Contact forces on a line: energy bounds for AAAABB with masses 1 : 2

Particles on a continuous line, at zero total momentum, have H = Σpᵢ²/2mᵢ − Σgᵢⱼ δ(xᵢ − xⱼ), with ħ = 1, masses m_A = 1 and m_B = 2, and couplings g_AA = 0, g_AB = 3 and g_BB = 2. Like particles are bosons. Bound the bottom E of the spectrum of AAAABB, and test its stability.

Bounds given as decimals are rounded outwards (lower ones down, upper ones up), and decimal values of ε down. Percentages come from the printed numbers.

Pairs. If the kinetic energy is shared out as Σaᵢⱼpᵢⱼ², with pᵢⱼ conjugate to xᵢ − xⱼ, each attractive pair contributes at least −g²/4a. With μ the reduced mass, the naive a = 1/(10μ) drops the pairs' overall motion, and Hall and Post's a = (mᵢ + mⱼ)/(2μΣm) does not. Their optimized version also mixes spectators' momenta into each pᵢⱼ (particles are numbered alphabetically). Percentages are gaps to the best upper bound, relative to its size.
The attractive pairs AB and BB get a = (3/20, 1/10) and E ≥ 8 × (−15) − 10 = −130 (221%), or a = (9/32, 1/4) and E ≥ 8 × (−8) − 4 = −68 (68%). With p₁₅ = (p₁ − p₅)/2 − (29/106)(p₂ + p₃ + p₄) − (11/53)p₆ and p₅₆ = (p₅ − p₆)/2, the shares can be a = (0.41750, 0.21432), rounded down, and E ≥ −47.78 (18%).

Orderings. Cut space into the orderings of the particles, and split each contact's g into shares y and y′ for the two orderings that meet there. In one ordering, give the particles numbers u that step up by y from left to right. Completing the squares |∂ᵢΨ + 2mᵢuᵢΨ|², with Σmu shifted to 0, absorbs those shares and leaves the energy ε = −2[Σmu² − (Σmu)²/Σm], so E ≥ min ε. One choice is y = g/2. Another is Barta's, 2mᵢuᵢ = −∂ᵢ ln ψ for ψ = exp(−Σκᵢⱼ|xᵢ − xⱼ|) with κ = μg, and then ε is ψ's local energy. Mirror images are counted together.
Here κ = 0 (AA), 2 (AB) and 2 (BB).
ordering | ε for y = g/2 | 2mu from ψ | its ε
AAAABB | −18 | −4, −4, −4, −4, 6, 10 | −66
AAABAB | −207/4 | −4, −4, −4, 2, 0, 10 | −50
AAABBA | −30 | −4, −4, −4, 2, 6, 4 | −42
AABAAB | −45 | −4, −4, −2, 0, 0, 10 | −42
AABABA | −279/4 | −4, −4, −2, 0, 6, 4 | −34
AABBAA | −34 | −4, −4, −2, 2, 4, 4 | −34
ABAAAB | −135/4 | −4, −6, 0, 0, 0, 10 | −42
ABAABA | −54 | −4, −6, 0, 0, 6, 4 | −34
BAAAAB | −18 | −10, 0, 0, 0, 0, 10 | −50
Halving is limited by AABABA, where u = (0, 0, 3/2, 3, 9/2, 6) and E ≥ −2[90 − 21²/8] = −279/4 (72%). Barta's choice is limited by AAAABB, and gives E ≥ −66 (63%).

Best shares. Maximizing min ε, with y + y′ ≥ g at each contact, is a convex problem, whose solution is rounded here. The last column compares its multipliers with the orderings' probabilities in the best one-term trial state, each rounded so that they add up to 1.
ordering | y | ε | probability
AAAABB | 0, 0, 0, 2.62, 1 | −40.94 | 0.088 / 0.061
AAABAB | 0, 0, 1.92, 0.38, 1.79 | −40.98 | 0.107 / 0.086
AAABBA | 0, 0, 2.18, 1, 1.21 | −40.93 | 0.197 / 0.189
AABAAB | 0, 1.3, 1.08, 0, 1.98 | −40.82 | 0.105 / 0.103
AABABA | 0, 1.49, 0.82, 1.29, 1.02 | −40.90 | 0.200 / 0.227
AABBAA | 0, 1.71, 1, 1.71, 0 | −41.08 | 0.123 / 0.138
ABAAAB | 0.74, 1.7, 0, 0, 2.13 | −41.00 | 0.081 / 0.084
ABAABA | 0.87, 1.51, 0, 1.51, 0.87 | −40.90 | 0.079 / 0.093
BAAAAB | 2.26, 0, 0, 0, 2.26 | −40.87 | 0.020 / 0.019
So E ≥ −41.08, and with six decimals in y, E ≥ −40.94 (0.99%, 0.09 s).

Upper bounds. The state exp(−Σ c × gap between neighbours) is continuous if each rate c depends only on the two groups that the gap separates, and an ordering then has weight Π1/c, as does its mirror image.
Barta's ψ has c = 4 (A|AAABB), 10 (B|AAAAB), 8 (AA|AABB), 10 (AB|AAAB), 16 (BB|AAAA), 12 (AAA|ABB) and 10 (AAB|AAB), and the weighted mean of its ε gives E ≤ −40.08. Rates (4.3, 9.5, 8.2, 10, 14, 12, 10) give −40.31, and a sum of six such terms gives −40.54 (11 s).

Result. The same method bounds the fragments, whose energies are the break-up thresholds. For the whole cluster, −40.94 ≤ E ≤ −40.54. The thresholds obey E(AAABB) ≥ −30.44, E(AABB) + E(AA) ≥ −20.33, E(AAAAB) ≥ −12.87 and E(AAAB) + E(AB) ≥ −12.48, and the rest are no lower than the last, so AAAABB is stable by at least 10.